A strict-correlation bound on the ground state of three electrons hopping on 8 sites of a simple cubic lattice

A finite lattice model has three spin-½ electrons, at most two per site. The sites are A (2,0,0), B (1,1,0), C (0,0,1), D (1,0,1), E (2,0,1), F (1,1,1), G (1,2,1), H (1,1,2). The Coulomb pair energy 60/r is rounded to w = 60, 42, 35, 30, 27, 24 at squared distances r² = 1, 2, 3, 4, 5, 6. A pair on one site has w = 90. A trap 3r² around F gives the rounded site energies v = A 9, B 3, C 6, D 3, E 6, F 0, G 3, H 3. With n_i counting the particles on site i, the Hamiltonian is Ĥ = T + Σ v_i n_i + W, where W is the total repulsion and T hops with amplitude −t = −20 along the bonds AE, BF, CD, DE, DF, FG, FH. E₀ is its lowest eigenvalue.

Bounds are rounded outwards (lower ones down, upper ones up). Gaps come from the printed numbers.

The pair energies are
   A  B  C  D  E  F  G  H
A 90 42 27 42 60 35 24 24
B    90 35 42 35 60 42 30
C       90 60 30 42 27 35
D          90 60 60 30 42
E             90 42 27 35
F                90 60 60
G                   90 42
H                      90

Upper bounds. Without hopping, the best configuration (list of occupied sites) is ACG, with repulsion 27 + 24 + 27 = 78 and site energy 18, so E₀ ≤ 96. A trial vector from diagonalizing 224 states of least |S_z| gives E₀ ≤ 32.28, with ⟨n⟩ = A 0.47, B 0.18, C 0.29, D 0.37, E 0.45, F 0.55, G 0.44, H 0.25. Gaps are relative to the 63.72 that hopping gains.

Lower bounds. For any potential u, Ĥ = (T + Σ (v_i + u_i) n_i) + (W − Σ u_i n_i). The first part describes free fermions, and is at least the sum of its lowest filled levels, which are rounded down here. The second is classical, and is at least its minimum over the 112 configurations.
1. Take u = 0. The filled levels sum to −2·41.86 − 22.07 = −105.79. The classical minimum is 78, at ACG. So E₀ ≥ −27.79 (gap 94%).
2. Take u = −v, which leaves bare hopping. The filled levels sum to −2·44.12 − 26.76 = −115.00. The classical minimum is 78 + 18 = 96, at ACG. So E₀ ≥ −19.00 (gap 80%).
3. Take the mean field of the trial occupations, Σ_{j≠i} w_ij ⟨n_j⟩ + 45⟨n_i⟩, rounded and shifted: u = (4, 17, 0, 34, 18, 36, 2, 10). The filled levels sum to −2·18.81 − 7.57 = −45.19. The classical minimum is 114 − 61 = 53, at BDH. So E₀ ≥ 7.81 (gap 38%).
4. Maximize over u, which is Kohn–Sham theory with the strictly correlated functional, and round: u = (4, 16, 0, 30, 16, 46, 10, 16). The filled levels sum to −2·16.37 − 4.95 = −37.69. The classical minimum is 96 − 44 = 52, at ADG (tied with BDH, BEH and CEF). So E₀ ≥ 14.31 (gap 28%).

Before u is rounded, mixtures of the free ground states and of the classical minima share one density, A 0.34, B 0.21, C 0.45, D 0.51, E 0.49, F 0.45, G 0.34, H 0.21 (uncertified). The determinant of the filled levels is itself a trial state, with energy at most 42.1. The gap of 17.97 has two sources: the trial vector lies 5.35 above step 4's sum of levels and 12.62 above its classical minimum. Eight of the vector's likeliest configurations are
configuration | repulsion W | Σu | W − Σu above its minimum | probability
ADG | 42 + 24 + 30 = 96 | 44 | 0 | 0.056
ADF | 42 + 35 + 60 = 137 | 80 | 5 | 0.051
ACF | 27 + 35 + 42 = 104 | 50 | 2 | 0.047
CEG | 30 + 27 + 27 = 84 | 26 | 6 | 0.047
DEG | 60 + 30 + 27 = 117 | 56 | 9 | 0.045
EFG | 42 + 27 + 60 = 129 | 72 | 5 | 0.044
ACG | 27 + 24 + 27 = 78 | 14 | 12 | 0.044
CEF | 30 + 42 + 42 = 114 | 62 | 0 | 0.043

Changing the hopping, with u optimized anew and each gap relative to that hopping's gain:
t | E₀ ≥, with u = 0 | E₀ ≥, best u | E₀ ≤ | gap
1 | 78.4 | 95.5401 | 95.5881 | 12%
3 | 68.5 | 92.24 | 93.18 | 33%
10 | 29.3 | 65.53 | 76.19 | 54%
20 | −27.8 | 14.31 | 32.28 | 28%
30 | −85.2 | −39.09 | −20.82 | 16%
100 | −487.5 | −434.91 | −417.07 | 3.5%